Where are the electrons of Mo²⁴⁺?

Mo²⁴⁺ (argon-like molybdenum) has 18 electrons and a fixed nucleus, with H = Σᵢ(−½∇ᵢ² − 42/rᵢ) + W (continuum, nonrelativistic, atomic units), where W sums 1/rᵢⱼ over 153 pairs. Let n count the electrons within R of the nucleus. Bound ⟨n⟩ in an exact ground state, of energy E, for R = 0.05, 0.22 and 0.55 bohr.

Bounds are rounded outwards (lower ones down, upper ones up). The gap and percentages come from the printed numbers.

The Hartree–Fock determinant [Ne] 3s² 3p⁶ ¹S gives E ≤ −3613.2. So for any number t, a lower bound L on H + tn gives, in the ground state, t⟨n⟩ ≥ L − E ≥ L + 3613.2. Smearing the 18 electrons to Gaussians of width s lowers their repulsion, and their difference from a screening charge (charges q shaped like exp(−r²/a²)) has a positive Coulomb energy. Dropping that square gives Onsager's inequality W ≥ Σᵢu(rᵢ) − D, with u(r) = maxₛ[Σq erf(r/√(a² + s²))/r − 1/(√(2π)s)] and D = ΣΣqq′/√(π(a² + a′²)). That leaves independent electrons, whose lowest levels we add up. At t = 0, (q, a) = (1.9, 0.037), (6.7, 0.11), (9.3, 0.34) gives D ≤ 682.04 (the unrounded sum of self-energies near 38.9, 163, 101 and cross terms near 124, 58.3, 197). At a few radii, with one term for each Gaussian and the smeared electron's self-energy last, adding the terms as rounded:

r | best s | u(r) | screened charge 42 − ru
0.02 | 0.025 | 45 + 66 + 31 − 16 = 126 | 39.5
0.05 | 0.033 | 32.2 + 61.9 + 30.5 − 12.1 = 112.5 | 36.4
0.1 | 0.051 | 18.5 + 50.7 + 29.7 − 7.8 = 91.1 | 32.9
0.2 | 0.089 | 9.5 + 32.0 + 26.9 − 4.5 = 63.9 | 29.2
0.5 | 0.21 | 3.80 + 13.36 + 17.17 − 1.90 = 32.43 | 25.8
1 | 0.47 | 1.89 + 6.68 + 9.16 − 0.85 = 16.88 | 25.1

Lower bounds on the filled levels of −½∇² − 42/r + u are 1s² −763.21, 2s² −141.89, 2p⁶ −135.09, 3s² −50.36, 3p⁶ −47.82, so E ≥ −3008.38 − 682.04 ≥ −3690.5. That gap, 77.3 or 2.1% of the upper bound's size, gets divided by t, so t can't be small, while a large t distorts the atom.

The term tn is a barrier of radius R for t > 0, which bounds the count from below, and a well for t < 0, which bounds it from above. The screening is refitted each time. The table has the best t tried from a round series, and, if that gives information, a smaller and a larger one.

R | t | L | count
0.05 | 150 | −3399.1 | ≥ 1.4
0.05 | 300 | −3132.0 | ≥ 1.6
0.05 | 700 | −2571.2 | ≥ 1.4
0.05 | −150 | −4008.9 | ≤ 2.7
0.05 | −300 | −4359.0 | ≤ 2.5
0.05 | −700 | −5523.6 | ≤ 2.8
0.22 | 30 | −3395.8 | ≥ 7.2
0.22 | 70 | −3023.2 | ≥ 8.4
0.22 | 150 | −2515.0 | ≥ 7.3
0.22 | −20 | −3893.2 | ≤ 14.0
0.22 | −50 | −4244.8 | ≤ 12.7
0.22 | −100 | −4954.3 | ≤ 13.5
0.55 | 15 | −3439.7 | ≥ 11.5
0.55 | 30 | −3216.3 | ≥ 13.2
0.55 | 70 | −2768.4 | ≥ 12.0
0.55 | −700 | −16245.1 | ≤ 18.1 (no information)

For the barrier of height 300 and radius 0.05, (q, a) = (1.7, 0.041), (6.9, 0.12), (9.3, 0.36) gives D ≤ 626.68 and, per electron, the lower bounds 1s² −553.71, 2s² −128.79, 2p⁶ −128.00, 3s² −47.71, 3p⁶ −46.15, so H + tn ≥ −2505.32 − 626.68 ≥ −3132.0. Hence ⟨n⟩ ≥ (−3132.0 + 3613.2)/300 ≥ 1.6.

For the well of depth 300 and radius 0.05, (q, a) = (2.2, 0.035), (6.5, 0.099), (9.2, 0.32) gives D ≤ 757.01 and, per electron, the lower bounds 1s² −995.58, 2p⁶ −150.12, 2s² −149.83, 3s² −51.87, 3p⁶ −51.11, so H + tn ≥ −3601.94 − 757.01 ≥ −4359.0. Hence ⟨n⟩ ≤ (−4359.0 + 3613.2)/(−300) ≤ 2.5.

Taking the best rows, and that the count lies between 0 and 18:

R | subshells with ⟨r⟩ < R | determinant's count | certified count | enclosed charge 42 − ⟨n⟩
0.05 | 1s | 2.0 | 1.6 to 2.5 | 39.5 to 40.4
0.22 | 1s 2s 2p | 9.9 | 8.4 to 12.7 | 29.3 to 33.6
0.55 | 1s 2s 2p 3s 3p | 17.0 | 13.2 to 18.0 | 24.0 to 28.8

The intervals span 45%, 43% and 28% of the determinant's counts. On average at most 4.8 electrons lie beyond 0.55 bohr.